A local average in the lattice gas with at most two particles to a bond on the Lieb lattice

The infinite Lieb lattice has sites A, B and C in each cell (x,y). The bonds are A–B, A–B(−1,0), A–C, A–C(0,−1) and their translates, where a bare letter means cell 0. Each site holds n = 0 to 2 particles, and cᵢⱼ is 1 if nᵢ + nⱼ > 2 and otherwise 0. The Boltzmann weight has a factor (1 − cᵢⱼ) for each bond and 5^nᵢ for each site. Bound ⟨nᵢ⟩ on site C, averaged over the lattice's symmetries, in any periodic Gibbs state.

Bounds are rounded outwards (lower ones down, upper ones up), and the gaps between them come from the printed numbers.

Averaging over lattice symmetries keeps a state Gibbs. In a Gibbs state any finite set of free sites has Boltzmann probabilities given its boundary (the Dobrushin–Lanford–Ruelle equations), but the boundary's distribution is unknown. So any quantity's average lies between its least and greatest conditional mean, and terms that average to zero by symmetry may be added to it first. The tables give these conditional means, with one boundary state for each distinct row of means, and in each ⟨X⟩ is the wanted average. Boundary states that break an exclusion, or leave the free sites no allowed state, cannot occur and are left out.

Let site 0 = B be free, with the boundary 1 = A, 2 = A(1,0). Take X = n₀.
boundary | odds 0:1:2 | X
00 | 1:5:25 | 55/31
01 | 1:5:0 | 5/6
02 | 1:0:0 | 0
X is least at 02, so ⟨X⟩ ≥ 0. X is greatest at 00, so ⟨X⟩ ≤ 55/31.

Let sites 0 = B(−1,0) and 1 = A be free, with the boundary 2 = A(−1,0), 3 = B, 4 = C, 5 = C(0,−1). Take X = n₀, Y = n₁, V = n₂ and W = (n₄ + n₅)/2. By symmetry ⟨Y⟩ = ⟨V⟩ and ⟨X⟩ = ⟨W⟩.
boundary | odds 00:01:02:10:11:20 | X | Y | V | W | X − (31/11)(Y − V) + (5/2)(X − W) | X − (4/5)(Y − V)
0000 | 1:5:25:5:25:25 | 40/43 | 40/43 | 0 | 0 | 300/473 | 0.186
0001 | 1:5:0:5:25:25 | 80/61 | 30/61 | 0 | 1/2 | 1.954 | 0.918
0002 | 1:0:0:5:0:25 | 55/31 | 0 | 0 | 1 | 3.710 | 55/31
0011 | 1:5:0:5:25:25 | 80/61 | 30/61 | 0 | 1 | 0.704 | 0.918
0012 | 1:0:0:5:0:25 | 55/31 | 0 | 0 | 3/2 | 2.460 | 55/31
0022 | 1:0:0:5:0:25 | 55/31 | 0 | 0 | 2 | 1.210 | 55/31
0100 | 1:5:0:5:25:25 | 80/61 | 30/61 | 0 | 0 | 3.204 | 0.918
0200 | 1:0:0:5:0:25 | 55/31 | 0 | 0 | 0 | 6.210 | 55/31
0201 | 1:0:0:5:0:25 | 55/31 | 0 | 0 | 1/2 | 4.960 | 55/31
1000 | 1:5:25:5:25:0 | 30/61 | 80/61 | 1 | 0 | 0.844 | 0.243
1001 | 1:5:0:5:25:0 | 5/6 | 5/6 | 1 | 1/2 | 2.136 | 0.967
1002 | 1:0:0:5:0:0 | 5/6 | 0 | 1 | 1 | 3.235 | 1.633
1011 | 1:5:0:5:25:0 | 5/6 | 5/6 | 1 | 1 | 0.886 | 0.967
1012 | 1:0:0:5:0:0 | 5/6 | 0 | 1 | 3/2 | 1.985 | 1.633
1022 | 1:0:0:5:0:0 | 5/6 | 0 | 1 | 2 | 0.735 | 1.633
1100 | 1:5:0:5:25:0 | 5/6 | 5/6 | 1 | 0 | 3.386 | 0.967
1200 | 1:0:0:5:0:0 | 5/6 | 0 | 1 | 0 | 5.735 | 1.633
1201 | 1:0:0:5:0:0 | 5/6 | 0 | 1 | 1/2 | 4.485 | 1.633
2000 | 1:5:25:0:0:0 | 0 | 55/31 | 2 | 0 | 0.636 | 0.181
2001 | 1:5:0:0:0:0 | 0 | 5/6 | 2 | 1/2 | 2.038 | 0.933
2002 | 1:0:0:0:0:0 | 0 | 0 | 2 | 1 | 3.136 | 1.600
2011 | 1:5:0:0:0:0 | 0 | 5/6 | 2 | 1 | 0.788 | 0.933
2012 | 1:0:0:0:0:0 | 0 | 0 | 2 | 3/2 | 1.886 | 1.600
2022 | 1:0:0:0:0:0 | 0 | 0 | 2 | 2 | 0.636 | 1.600
2100 | 1:5:0:0:0:0 | 0 | 5/6 | 2 | 0 | 3.288 | 0.933
2200 | 1:0:0:0:0:0 | 0 | 0 | 2 | 0 | 5.636 | 1.600
2201 | 1:0:0:0:0:0 | 0 | 0 | 2 | 1/2 | 4.386 | 1.600
X − (31/11)(Y − V) + (5/2)(X − W) is least at 0000, so ⟨X⟩ ≥ 300/473. X − (4/5)(Y − V) is greatest at 0002, 0012 and three other rows, so ⟨X⟩ ≤ 55/31.

Using every such identity gives a linear program for the boundary states' probabilities. Each row below adds one set of free sites, which replaces any that it contains. Gaps are relative to |⟨nᵢ⟩|, which is 1.76 at the last row's midpoint.
region added | unknowns | ⟨nᵢ⟩ ≥ | ⟨nᵢ⟩ ≤ | gap | time
each single site | 27 | 0.000 | 1.775 | 101% | 0.01 s
B(−1,0), A | 54 | 1.728 | 1.761 | 1.9% | 0.01 s
B(−1,0), A, B | 36 | 1.728 | 1.761 | 1.9% | 0.01 s
C(0,−1), B(−1,0), A | 81 | 1.728 | 1.760 | 1.8% | 0.02 s
C(0,−1), B(−1,0), A, B | 54 | 1.728 | 1.760 | 1.8% | 0.02 s
C(0,−1), B(−1,0), A, B, C | 21 | 1.728 | 1.760 | 1.8% | 0.01 s
C(0,−1), B(−1,0), A, B, C, A(0,1) | 405 | 1.75893 | 1.75954 | 0.035% | 1 s
B(−1,0), A, B, C, B(−1,1), A(0,1), B(0,1) | 621 | 1.75893 | 1.75954 | 0.035% | 4 s

In row 6, the range is [0.000, 1.768] from one region and its own symmetries alone, [1.728, 1.760] with identities between single sites and the same with those between pairs. The largest shifts, in total variation, that each neighbour alone can cause in a site's distribution sum to as much as 4×30/31 ≈ 3.87, so Dobrushin's criterion does not apply. With the weight 5^(nᵢ) changed to w^(nᵢ), row 6 gives [1.250, 1.295] at w = 2, [1.505, 1.559] at w = 3, [1.845, 1.860] at w = 8 and [1.924, 1.929] at w = 15.